H₄³⁺ as an irregular planar cluster: a lower bound from the local energy, built term by term

An electron moves around these fixed nuclei, with positions (x, y, z) in bohr:
  1: charge 1 at (−0.5, 1, 0)
  2: charge 1 at (0.2, −0.7, 0)
  3: charge 1 at (1.7, 0.1, 0)
  4: charge 1 at (−1.4, −0.4, 0)
E is the ground-state energy. In atomic units, without the constant repulsion between the nuclei, H = −∇²/2 + V, where V is the sum over the nuclei of −(charge)/(distance from the nucleus). Write Δ for ∇².
A variational calculation with many Gaussians gives E ≈ −2.3706 (computed). The task is to prove a lower bound without a basis set.

Terms that are alike share a coefficient, and are written as sums:
  Σ is over all the nuclei
  Σ_A is over nucleus 1
  Σ_B is over nucleus 2
  Σ_C is over nucleus 3
  Σ_D is over nucleus 4
  Σ_K is over the pair (1, 4), 1.7 apart
  Σ_L is over the pair (2, 4), 1.6 apart
  Σ_M is over the pair (2, 3), 1.7 apart
  Σ_N is over the pair (1, 2), 1.8 apart
Inside a sum, a is the electron's distance from the first nucleus and b from the second. So |∇a| = 1 and Δa = 2/a, and c = ∇a·∇b is the cosine of the angle between the directions to the two nuclei. Also r² = x² + y² + z².

The local energy of φ = exp(−S) is
  W = Hφ/φ = V + ΔS/2 − |∇S|²/2.
For any state ψ, integration by parts gives ⟨ψ|H − W|ψ⟩ = ∫|∇ψ − ψ∇φ/φ|²/2 ≥ 0, so E ≥ inf W (Barta's inequality). Here S must be finite inside the region. It may have cusps, but no kink across a surface, which would add a delta function to W. W is concave in the coefficients of S, so optimizing them is a convex problem with one constraint for each configuration, and only a few constraints are active. Adding a multiple of f to S changes W at the rate Δf/2 − ∇S·∇f. It can raise the best bound by at most its coefficient times the sum of these rates, weighted by the active constraints' Lagrange multipliers. Limits are for ε → 0⁺. Where W diverges, the constraint is that its leading coefficient is not negative, and the rates are those of that coefficient. The rates use the printed coefficients. Multipliers and optimized values are only computed. The multipliers add up to 1, apart from those where W diverges, and negligible ones are left out. “Proved” means that W ≥ the bound was verified for all configurations by interval arithmetic on boxes, with 1/r as a coordinate far away, and with each pole bounded through its coefficient. Proved bounds are rounded down, and the gaps and their percentages come from the bounds and E as printed.

Start with S = α Σ_A(a) + β Σ_B(a) + γ Σ_C(a) + δ Σ_D(a), a product of orbitals on all the nuclei. W's poles at the nuclei must not be negative, so α ≥ 1, β ≥ 1, γ ≥ 1 and δ ≥ 1. But far away all the ∇a are parallel, so |∇S|² tends to at least 16, and the best bound is only −8. S needs each cusp only near its own nucleus.

Each new term comes from a scan of simple ones, with additive constants sized from the variational calculation. Every candidate in turn is added, with all the coefficients roughly optimized, and one is picked by how close its bound comes to the computed E, with a penalty for a long formula. The other candidates shown are sampled afterwards, favouring those that gain, but leaving out any that beat it or nearly tie. Pairs of the candidates shown are tried too, though some may be skipped. A pair is kept only if it looks clearly better than those tried that include the term picked and have no tiny coefficient. The search also tries dropping a term that it added earlier, or changing any additive constant in it. These tries are reported only when they are adopted.

Round 1. About 350 candidates are tried for a term ηf, including these:
  f = Σ_K(ab/(1 + a + b)), Δf = Σ_K(2a/(b(1 + a + b)) + 2b/(a(1 + a + b)) + 2c/(1 + a + b) − 2a(2 + c)/(1 + a + b)² − 2b(2 + c)/(1 + a + b)² + 4ab(1 + c)/(1 + a + b)³).
  f = Σ_L(ln(a + b)), Δf = Σ_L(2/(a(a + b)) + 2/(b(a + b)) − 2(1 + c)/(a + b)²).
  f = x²/(1 + r²)², Δf = 2/(1 + r²)² − 28x²/(1 + r²)³ + 24r²x²/(1 + r²)⁴.
  f = ln(Σ(exp(−1.2a))), for which, with m for the sum, ∇m = Σ((−1.2 exp(−1.2a))∇a), Δm = Σ((1.44 − 2.4/a) exp(−1.2a)) and Δf = Δm/m − |∇m|²/m².
  f = Σ_N(a/(a + b)), Δf = Σ_N(2/(a(a + b)) − 2(2 + c)/(a + b)² − 2a/(b(a + b)²) + 4a(1 + c)/(a + b)³).
With all the coefficients optimized again:
  f | best η | bound
  Σ_K(ab/(1 + a + b)) | 2.4 | −5.10
  Σ_L(ln(a + b)) | 0.74 | −6.94
  x²/(1 + r²)² | no gain (meaning under about 1% of what is left to gain)
  ln(Σ(exp(−1.2a))) | −0.93 | −2.46
  Σ_N(a/(a + b)) | no gain
Keep ln(Σ(exp(−1.2a))), so that S = α Σ_A(a) + β Σ_B(a) + γ Σ_C(a) + δ Σ_D(a) + η ln(Σ(exp(−1.2a))).
With η = −0.93, δ = 0.16, γ = 0.1, β = 0.27 and α = 0.17, E ≥ −2.465 is proved, which leaves a gap of 0.094 to the computed E.
At the optimum, the active constraints are:
  (1) (−0.19, −0.04, 0.71), 1.0 from nucleus 2: multiplier 0.54
  (2) (0.65, −1.02, 0.01), 0.55 from nucleus 2: multiplier 0.26
  (3) (−1.3, 0.6, 0), 0.89 from nucleus 1: multiplier 0.07
  (4) (−0.67, 1.28, 0), 0.33 from nucleus 1: multiplier 0.07
  (5) (−1.68, −0.42, 0), 0.28 from nucleus 4: multiplier 0.06

Round 2. About 290 candidates are tried for a term ζf, including these:
  f = ln(Σ(1/(2 + a))), for which, with m for the sum, ∇m = Σ((−1/(2 + a)²)∇a), Δm = Σ(2/(2 + a)³ − 2/(a(2 + a)²)) and Δf = Δm/m − |∇m|²/m².
  f = (x³ − 3xy²)/(3 + r²)³, Δf = −54x³/(3 + r²)⁴ + 162xy²/(3 + r²)⁴ + 48r²x³/(3 + r²)⁵ − 144r²xy²/(3 + r²)⁵.
  f = Σ_M(b/(1 + a)), Δf = Σ_M(2/(b(1 + a)) − 2b/(a(1 + a)²) − 2c/(1 + a)² + 2b/(1 + a)³).
  f = y²/√(0.3 + r²), Δf = −7y²/((0.3 + r²)√(0.3 + r²)) + 3r²y²/((0.3 + r²)²√(0.3 + r²)) + 2/√(0.3 + r²).
  f = Σ_M(1/(a + b)), Δf = Σ_M(−2/(a(a + b)²) − 2/(b(a + b)²) + 4(1 + c)/(a + b)³).
With all the coefficients optimized again:
  f | rates at (1), (2), (3), (4), (5) | weighted sum | best ζ | bound
  ln(Σ(1/(2 + a))) | 0.014, 0.067, 0.030, −0.025, −0.095 | 0.020 | 1.1 | −2.448
  (x³ − 3xy²)/(3 + r²)³ | 0.00088, 0.11, 0.018, −0.090, 0.049 | 0.027 | 0.27 | −2.458
  Σ_M(b/(1 + a)) | 0.090, 0.54, −0.016, 0.038, −0.012 | 0.19 | 0.058 | −2.453
  y²/√(0.3 + r²) | 1.1, −1.2, 0.14, −1.8, 0.45 | 0.19 | no gain
  Σ_M(1/(a + b)) | 0.073, −0.016, 0.083, 0.12, 0.12 | 0.057 | no gain
Keep ln(Σ(1/(2 + a))), so that S = α Σ_A(a) + β Σ_B(a) + γ Σ_C(a) + δ Σ_D(a) + η ln(Σ(exp(−1.2a))) + ζ ln(Σ(1/(2 + a))).
With ζ = 1, η = −1.07, δ = 0.22, γ = 0.18, β = 0.263 and α = 0.214, E ≥ −2.45 is proved, which leaves a gap of 0.079.
At the optimum, the active constraints are:
  (1) (−0.22, −0.07, 0.85), 1.1 from nucleus 2: multiplier 0.63
  (2) (0.7, −1, 0), 0.58 from nucleus 2: multiplier 0.24
  (3) (−1.4, 0.7, 0), 0.95 from nucleus 1: multiplier 0.13
  (4) (ε − 0.5, 1, 0), on nucleus 1: εW → α − 0.921η − 0.198ζ − 1 (to three digits), multiplier 0.18
  (5) (ε − 1.4, −0.4, 0), on nucleus 4: εW → δ − 0.923η − 0.201ζ − 1 (to three digits), multiplier 0.14
  (6) (0.2 + ε, −0.7, 0), on nucleus 2: εW → β − 0.868η − 0.191ζ − 1 (to three digits), multiplier 0.034

Round 3. About 280 candidates are tried for a term κf, including these:
  f = ln(Σ_A(exp(−2a)) + 0.7 Σ_B(exp(−2a)) + Σ_C(exp(−2a)) + Σ_D(exp(−2a))).
  f = x/(1 + r²)², Δf = 24r²x/(1 + r²)⁴ − 20x/(1 + r²)³.
  f = z²/(0.3 + r²), Δf = 2/(0.3 + r²) − 14z²/(0.3 + r²)² + 8r²z²/(0.3 + r²)³.
  f = Σ_L(1/(a² + b²)), Δf = Σ_L(−12/(a² + b²)² + 8a²/(a² + b²)³ + 8b²/(a² + b²)³ + 16abc/(a² + b²)³).
With all the coefficients optimized again:
  f | rates at (1), (2), (3), (4), (5), (6) | weighted sum | best κ | bound
  ln(Σ_A(exp(−2a)) + 0.7 Σ_B(exp(−2a)) + Σ_C(exp(−2a)) + Σ_D(exp(−2a))) | 1.2, 0.13, 0.90, −1.9, −1.9, −1.8 | 0.24 | 0.15 | −2.428
  x/(1 + r²)² | 0.042, 0.033, −0.13, 0, 0, 0 | 0.017 | no gain
  z²/(0.3 + r²) | −2.2, 0.56, 0.36, 0, 0, 0 | −1.2 | −0.0025 | −2.446
  Σ_L(1/(a² + b²)) | 0.24, 0.26, 0.22, 0, 0, 0 | 0.24 | 0.012 | −2.445
Keep ln(Σ_A(exp(−2a)) + 0.7 Σ_B(exp(−2a)) + Σ_C(exp(−2a)) + Σ_D(exp(−2a))), so that S = α Σ_A(a) + β Σ_B(a) + γ Σ_C(a) + δ Σ_D(a) + η ln(Σ(exp(−1.2a))) + ζ ln(Σ(1/(2 + a))) + κ ln(Σ_A(exp(−2a)) + 0.7 Σ_B(exp(−2a)) + Σ_C(exp(−2a)) + Σ_D(exp(−2a))).
With κ = 0.15, ζ = 1.2, η = −1.45, δ = 0.19, γ = 0.14, β = 0.247 and α = 0.186, E ≥ −2.43 is proved, which leaves a gap of 0.059.
At the optimum, the active constraints are:
  (1) (−0.31, 0.38, 0.83), 1.1 from nucleus 1: multiplier 0.76
  (2) (0.46, −1.08, 0), 0.46 from nucleus 2: multiplier 0.23
  (3) (1/ε, 0.1/ε, 0.1/ε), far away: multiplier 0.01
  (4) (ε − 1.4, −0.4, 0), on nucleus 4: εW → δ − 0.923η − 0.201ζ − 1.88κ − 1 (to three digits), multiplier 0.22
  (5) (ε − 0.5, 1, 0), on nucleus 1: εW → α − 0.921η − 0.198ζ − 1.88κ − 1 (to three digits), multiplier 0.081

Round 4. About 270 candidates are tried for a term νf, including these:
  f = y²/(0.3 + r²), Δf = 2/(0.3 + r²) − 14y²/(0.3 + r²)² + 8r²y²/(0.3 + r²)³.
  f = Σ_L(ln(3 + ab)), Δf = Σ_L(2a/(b(3 + ab)) + 2b/(a(3 + ab)) + 2c/(3 + ab) − a²/(3 + ab)² − b²/(3 + ab)² − 2abc/(3 + ab)²).
  f = Σ_C(ln(0.3 + a²)), Δf = Σ_C(6/(0.3 + a²) − 4a²/(0.3 + a²)²).
  f = Σ_B(ln(3 + a²)), Δf = Σ_B(6/(3 + a²) − 4a²/(3 + a²)²).
  f = ln(Σ_A(exp(−1.2a)) + Σ_B(exp(−1.2a)) + 2 Σ_C(exp(−1.2a)) + Σ_D(exp(−1.2a))).
With all the coefficients optimized again:
  f | rates at (1), (2), (3), (4), (5) | weighted sum | best ν | bound
  y²/(0.3 + r²) | 0.46, −1.2, 0, 0, 0 | 0.074 | no gain
  Σ_L(ln(3 + ab)) | −0.12, 0.27, 0, 0.54, 0 | 0.090 | 0.090 | −2.421
  Σ_C(ln(0.3 + a²)) | −0.19, −0.061, 0, 0, 0 | −0.16 | −0.093 | −2.418
  Σ_B(ln(3 + a²)) | −0.065, 0.45, 0, 0, 0 | 0.054 | 0.015 | −2.427
  ln(Σ_A(exp(−1.2a)) + Σ_B(exp(−1.2a)) + 2 Σ_C(exp(−1.2a)) + Σ_D(exp(−1.2a))) | 0.42, −0.080, 2.6, −0.91, −0.88 | 0.055 | 0.47 | −2.408
Keep ln(Σ_A(exp(−1.2a)) + Σ_B(exp(−1.2a)) + 2 Σ_C(exp(−1.2a)) + Σ_D(exp(−1.2a))), so that S = α Σ_A(a) + β Σ_B(a) + γ Σ_C(a) + δ Σ_D(a) + η ln(Σ(exp(−1.2a))) + ζ ln(Σ(1/(2 + a))) + κ ln(Σ_A(exp(−2a)) + 0.7 Σ_B(exp(−2a)) + Σ_C(exp(−2a)) + Σ_D(exp(−2a))) + ν ln(Σ_A(exp(−1.2a)) + Σ_B(exp(−1.2a)) + 2 Σ_C(exp(−1.2a)) + Σ_D(exp(−1.2a))).
With ν = 0.5, κ = 0.2, ζ = 1.2, η = −2.05, δ = 0.1792, γ = 0.185, β = 0.198 and α = 0.173, E ≥ −2.41 is proved, which leaves a gap of 0.039.
At the optimum, the active constraints with the largest multipliers, apart from those where W diverges, are:
  (1) (0.2, −0.49, 0.82), 0.85 from nucleus 2: multiplier 0.65
  (2) (−1.02, 0.95, 0), 0.52 from nucleus 1: multiplier 0.18
  (3) (0.92, 0.08, 0.48), 0.92 from nucleus 3: multiplier 0.1
  (4) (−0.4, 0.4, 0.7), 0.93 from nucleus 1: multiplier 0.06

Round 5. About 270 candidates are tried for a term τf, including these:
  f = (x³ − 3xy²)/(3 + r²)³.
  f = x/(1 + r²)².
  f = x/(3 + r²)², Δf = 24r²x/(3 + r²)⁴ − 20x/(3 + r²)³.
  f = Σ_N(ln(3 + ab)), Δf = Σ_N(2a/(b(3 + ab)) + 2b/(a(3 + ab)) + 2c/(3 + ab) − a²/(3 + ab)² − b²/(3 + ab)² − 2abc/(3 + ab)²).
  f = Σ_K((a − b)²/(a + b)²), Δf = Σ_K(4(a − b)/(a(a + b)²) − 4(a − b)/(b(a + b)²) + 4(1 − c)/(a + b)² − 4(a − b)²/(a(a + b)³) − 4(a − b)²/(b(a + b)³) + 12(1 + c)(a − b)²/(a + b)⁴).
  f = x²/(3 + r²)², Δf = 2/(3 + r²)² − 28x²/(3 + r²)³ + 24r²x²/(3 + r²)⁴.
  f = 1/Σ(a), for which, with m for the sum, ∇m = Σ((1)∇a), Δm = Σ(2/a) and Δf = 2|∇m|²/m³ − Δm/m².
With all the coefficients optimized again:
  f | best τ | bound
  (x³ − 3xy²)/(3 + r²)³ | −0.20 | −2.407
  x/(1 + r²)² | no gain
  x/(3 + r²)² | −0.11 | −2.408
  Σ_N(ln(3 + ab)) | 0.088 | −2.405
  Σ_K((a − b)²/(a + b)²) | −0.010 | −2.407
  x²/(3 + r²)² | 0.11 | −2.407
  1/Σ(a) | 0.35 | −2.402
Keep 1/Σ(a), so that S = α Σ_A(a) + β Σ_B(a) + γ Σ_C(a) + δ Σ_D(a) + η ln(Σ(exp(−1.2a))) + ζ ln(Σ(1/(2 + a))) + κ ln(Σ_A(exp(−2a)) + 0.7 Σ_B(exp(−2a)) + Σ_C(exp(−2a)) + Σ_D(exp(−2a))) + ν ln(Σ_A(exp(−1.2a)) + Σ_B(exp(−1.2a)) + 2 Σ_C(exp(−1.2a)) + Σ_D(exp(−1.2a))) + τ/Σ(a).
With τ = 0.35, ν = 0.44, κ = 0.18, ζ = 1.08, η = −1.92, δ = 0.192, γ = 0.181, β = 0.2182 and α = 0.185, E ≥ −2.404 is proved, which leaves a gap of 0.033.

In all, S = 0.185 Σ_A(a) + 0.2182 Σ_B(a) + 0.181 Σ_C(a) + 0.192 Σ_D(a) − 1.92 ln(Σ(exp(−1.2a))) + 1.08 ln(Σ(1/(2 + a))) + 0.18 ln(Σ_A(exp(−2a)) + 0.7 Σ_B(exp(−2a)) + Σ_C(exp(−2a)) + Σ_D(exp(−2a))) + 0.44 ln(Σ_A(exp(−1.2a)) + Σ_B(exp(−1.2a)) + 2 Σ_C(exp(−1.2a)) + Σ_D(exp(−1.2a))) + 0.35/Σ(a)
gives E ≥ −2.404. The gap is 1.4% of the binding energy, −E.